A ladder of bounds on the lowest ¹Ag, ³B₂u and ¹B₂u levels of Li₂H₂⁶⁺ (75° rhombus, R = 1.25 bohr)

Two electrons move in the continuum around fixed nuclei: H(1), Li(1), H(2) and Li(2) go round a rhombus of side R, whose angle at H(1) is 75°, where R = 1.25. In atomic units Ĥ = h₁ + h₂ + 1/r₁₂, with h = −∇²/2 − 1/r_H(1) − 3/r_Li(1) − 1/r_H(2) − 3/r_Li(2). Energies omit the nuclear repulsion, 4·3/1.25 + 9/1.522 + 1/1.983 ≈ 16.018. The point group is D2h, with H(1) at (0.99, 0, 0), Li(1) at (0, 0.76, 0), H(2) at (−0.99, 0, 0) and Li(2) at (0, −0.76, 0). In each of the sectors ¹Ag (totally symmetric), ³B₂u (transforming like y) and ¹B₂u, the levels are E₀ ≤ E₁ ≤ …, with each multiplet counted once. Enclose E₀.

Bounds are rounded outwards (lower ones and ρ down, upper ones up). Percentage gaps come from the printed numbers.

The simplest bound unites the centres. With the hydrogen-like g_A = −∇²/2 − 8/r_A, h = (1/8)g_H(1) + (3/8)g_Li(1) + (1/8)g_H(2) + (3/8)g_Li(2), so dropping the repulsion and filling each g's shells gives at least −64 for singlets (1s²) and −40 for triplets (1s 2s). The states of h below −2.79 are counted by the eigenvalues above 1 of its Birman–Schwinger kernel. Expanding that in 1540 Sturmians, with a bound on the rest, shows that eigenvalue number 12 is at most 0.953, so there are only 11: 4×ag + 2×b₂u + b₃u + b₁u + b₁g + b₃g + b₂g. Gaussian orbitals |i⟩ approximate those, and 3×b₃u + 2×b₁u + 4×ag + 2×b₂u + b₁g + b₃g + b₂g more allow for correlation. Bounds on their residuals prove h ≥ Σ eᵢ|i⟩⟨i| − 2.79(1 − P), where P projects on all 25. These are the main ones used below, with their radius about the centre of charge, their mean inverse distance from each kind of centre (which shows where they sit) and their e:

orbital | √⟨r²⟩ | ⟨1/r_H(1)⟩ | ⟨1/r_Li(1)⟩ | e
1ag | 0.844 | 0.87 | 1.75 | −8.480
1b₂u | 0.930 | 0.79 | 1.95 | −7.752
2ag | 1.17 | 1.03 | 1.15 | −4.524
3ag | 1.7 | 0.68 | 0.76 | −3.711
2b₂u | 2.0 | 0.53 | 0.73 | −3.175

¹Ag has 8·9/2 (ag⊗ag) + 4·5/2 (b₂u⊗b₂u) + 4·5/2 (b₃u⊗b₃u) + 3·4/2 (b₁u⊗b₁u) + 2·3/2 (b₁g⊗b₁g) + 2·3/2 (b₃g⊗b₃g) + 2·3/2 (b₂g⊗b₂g) = 71 configurations. ³B₂u has 8·4 (ag⊗b₂u) + 4·2 (b₃u⊗b₁g) + 3·2 (b₁u⊗b₃g) = 46 configurations. ¹B₂u has 8·4 (ag⊗b₂u) + 4·2 (b₃u⊗b₁g) + 3·2 (b₁u⊗b₃g) = 46 configurations. Without repulsion a configuration has its bare energy, the sum of its e. A state with an electron outside P is only known to lie above −8.480 − 2.79 = −11.270, a ceiling on every bound from these orbitals. Bazley's projection restores part of the repulsion: by Cauchy–Schwarz, 1/r₁₂ is at least the operator that is (Q r₁₂ Q)⁻¹ on a set Q of configurations and 0 elsewhere, so that replacement lowers every level.

Alone in Q, a configuration is lifted by 1/⟨r₁₂⟩, which is less than its true ⟨1/r₁₂⟩, while the others stay at their bare energies. The lowest few are:

sector | configuration | bare | ⟨r₁₂⟩ | bare + 1/⟨r₁₂⟩ | ⟨1/r₁₂⟩
¹Ag | (1ag)² | −8.480 − 8.480 = −16.960 | 1.078 | −16.03 | 1.29
¹Ag | (1b₂u)² | −7.752 − 7.752 = −15.504 | 1.160 | −14.64 | 1.35
¹Ag | 1ag 2ag | −8.480 − 4.524 = −13.004 | 1.303 | −12.24 | 1.10
¹Ag | 1ag 3ag | −8.480 − 3.711 = −12.191 | 1.712 | −11.61 | 0.819
³B₂u | 1ag 1b₂u | −8.480 − 7.752 = −16.232 | 1.524 | −15.58 | 0.718
³B₂u | 1b₂u 2ag | −7.752 − 4.524 = −12.276 | 1.486 | −11.60 | 0.793
³B₂u | 1ag 2b₂u | −8.480 − 3.175 = −11.655 | 2.019 | −11.16 | 0.595
³B₂u | 1b₂u 3ag | −7.752 − 3.711 = −11.463 | 1.802 | −10.91 | 0.696
¹B₂u | 1ag 1b₂u | −8.480 − 7.752 = −16.232 | 0.7260 | −14.85 | 1.87
¹B₂u | 1b₂u 2ag | −7.752 − 4.524 = −12.276 | 1.271 | −11.49 | 1.12
¹B₂u | 1ag 2b₂u | −8.480 − 3.175 = −11.655 | 2.003 | −11.16 | 0.679
¹B₂u | 1b₂u 3ag | −7.752 − 3.711 = −11.463 | 1.738 | −10.89 | 0.765

With Q made of all configurations of the lowest orbitals (19 s in all), each sector's first two levels are bounded as follows:

orbitals | size of Q in ¹Ag | E₀ ≥ | E₁ ≥ | size of Q in ³B₂u | E₀ ≥ | E₁ ≥ | size of Q in ¹B₂u | E₀ ≥ | E₁ ≥
1 | 1 | −16.033 | −15.504 | 0 | −16.232 | −12.276 | 0 | −16.232 | −12.276
2 | 2 | −15.989 | −14.426 | 1 | −15.576 | −12.276 | 1 | −14.855 | −12.276
3 | 3 | −15.985 | −14.423 | 1 | −15.576 | −12.276 | 1 | −14.855 | −12.276
4 | 5 | −15.983 | −14.373 | 2 | −15.566 | −11.655 | 2 | −14.808 | −11.655
6 | 9 | −15.959 | −14.368 | 3 | −15.553 | −11.655 | 3 | −14.806 | −11.655
11 | 18 | −15.956 | −14.340 | 10 | −15.548 | −11.581 | 10 | −14.771 | −11.433
18 | 42 | −15.928 | −14.302 | 24 | −15.536 | −11.539 | 24 | −14.731 | −11.352
25 | 71 | −15.917 | −14.226 | 46 | −15.529 | −11.525 | 46 | −14.639 | −11.325

For a normalized ψ of K symmetrized correlated Gaussians, λ = ⟨Ĥ⟩ is an upper bound and r = (Ĥ − λ)ψ is the residual. If λ < ρ ≤ E₁, then (Ĥ − E₀)(Ĥ − ρ) ≥ 0, which gives Temple's E₀ ≥ λ − ‖r‖²/(ρ − λ). Even with half its kinetic energy, h is certified to stay above −14.2. So with T the electrons' kinetic energy and any s > 0, Ĥ + c ≥ (T + s)/2 for c = 28.4 + s/2. Dividing the product by Ĥ + c discounts the residual's short wavelengths, and gives the weighted bound E₀ ≥ λ − μ(ρ + c)/(ρ − λ) for a certified μ ≥ 2⟨r|(T + s)⁻¹|r⟩. Both norms are rounded up far enough to cover the rounding of λ.

¹Ag has ρ = −14.226, s = 5 and c = 30.9:

K | λ | ‖r‖² | μ | Temple's bound | weighted bound | seconds
2 | −15.582 | 39.4 | 0.531 | −44.7 | −22.112 | 0.2
4 | −15.781 | 27.2 | 0.202 | −33.3 | −17.948 | 0.4
8 | −15.858 | 19.1 | 0.0566 | −27.6 | −16.437 | 1
16 | −15.879 | 8.35 | 0.0115 | −20.94 | −15.996 | 1.8
32 | −15.8837 | 3.80 | 0.00143 | −18.18 | −15.8981 | 4.9
64 | −15.88425 | 1.64 | 0.000158 | −16.874 | −15.88584 | 14
128 | −15.884311 | 0.534 | 1.33×10⁻⁵ | −16.207 | −15.884445 | 49

In the last row ρ − λ = 1.658311, so the weighted bound subtracts 1.33×10⁻⁵·16.674/1.658311 ≤ 0.000134.

³B₂u has ρ = −11.525, s = 5 and c = 30.9:

K | λ | ‖r‖² | μ | Temple's bound | weighted bound | seconds
2 | −15.325 | 43.8 | 0.418 | −26.9 | −17.457 | 0.2
4 | −15.468 | 28.8 | 0.114 | −22.78 | −16.029 | 0.4
8 | −15.511 | 13.3 | 0.0224 | −18.85 | −15.620 | 0.8
16 | −15.5202 | 7.15 | 0.00397 | −17.31 | −15.5395 | 1.8
32 | −15.52176 | 3.47 | 0.000505 | −16.390 | −15.52421 | 4.4
64 | −15.521943 | 0.996 | 4.13×10⁻⁵ | −15.772 | −15.522144 | 13
128 | −15.5219564 | 0.507 | 3.96×10⁻⁶ | −15.649 | −15.5219756 | 47

In the last row ρ − λ = 3.9969564, so the weighted bound subtracts 3.96×10⁻⁶·19.375/3.9969564 ≤ 0.0000192.

¹B₂u has ρ = −11.325, s = 5 and c = 30.9:

K | λ | ‖r‖² | μ | Temple's bound | weighted bound | seconds
2 | −14.302 | 36.3 | 0.388 | −26.5 | −16.854 | 0.1
4 | −14.433 | 25.4 | 0.136 | −22.61 | −15.290 | 0.3
8 | −14.478 | 12.4 | 0.0378 | −18.42 | −14.713 | 0.7
16 | −14.4967 | 8.28 | 0.00953 | −17.11 | −14.5556 | 1.6
32 | −14.50063 | 3.21 | 0.00124 | −15.52 | −14.50828 | 3.9
64 | −14.501078 | 1.30 | 0.000130 | −14.911 | −14.501880 | 13
128 | −14.5011245 | 0.521 | 1.16×10⁻⁵ | −14.666 | −14.5011960 | 45

In the last row ρ − λ = 3.1761245, so the weighted bound subtracts 1.16×10⁻⁵·19.575/3.1761245 ≤ 0.0000715.

Here are the lower bounds together. In brackets is each one's gap to the best upper bound, relative to the ionization energy (the ion's ground energy, from a separate trial function, less this level's upper bound: −8.479 + 15.884 = 7.405 for ¹Ag, −8.479 + 15.521 = 7.042 for ³B₂u, −8.479 + 14.501 = 6.022 for ¹B₂u).

method | ¹Ag | ³B₂u | ¹B₂u
united centres | −64 (650%) | −40 (348%) | −64 (822%)
bare | −16.960 (15%) | −16.232 (10%) | −16.232 (29%)
Bazley, one configuration | −16.033 (2.0%) | −15.576 (0.77%) | −14.855 (5.9%)
Bazley, 25 orbitals | −15.917 (0.44%) | −15.529 (0.10%) | −14.639 (2.3%)
Temple | −16.207 (4.4%) | −15.649 (1.8%) | −14.666 (2.7%)
weighted | −15.884445 (0.0018%) | −15.5219756 (0.00027%) | −14.5011960 (0.0012%)
E₀ ∈ | [−15.884445, −15.884311] | [−15.5219756, −15.5219564] | [−14.5011960, −14.5011245]

³B₂u − ¹Ag is in [0.3623354, 0.3624886], and the first row whose bound on ³B₂u proves that order is "Bazley, one configuration". ¹B₂u − ¹Ag is in [1.3831150, 1.3833205], and the first row whose bound on ¹B₂u proves that order is "Bazley, one configuration". Adding at least 16.017 for the centres puts ¹Ag above 0.132, at least 9.132 above separated ground-state Li²⁺ + Li²⁺ + H⁺ + H⁺ (−9/2 − 9/2 = −9). Adding at least 16.017 for the centres puts ³B₂u above 0.495, at least 9.495 above separated ground-state Li²⁺ + Li²⁺ + H⁺ + H⁺. The lowest triplet is ³B₂u, as the same methods give ³B₃u ≥ −12.792, ³Ag ≥ −12.202, ³B₁u ≥ −12.170 and at least −12.059 in every other sector. The last trial functions have these means, which are not bounds (Σ runs over the electrons, and equivalent centres are averaged):

state | kinetic energy | r₁₂ | 1/r₁₂ | Σ1/r_H(1) | Σ1/r_Li(1)
¹Ag | 7.655 | 1.35 | 0.914 | 1.722 | 3.502
³B₂u | 9.276 | 1.56 | 0.698 | 1.652 | 3.699
¹B₂u | 7.845 | 0.841 | 1.589 | 1.686 | 3.427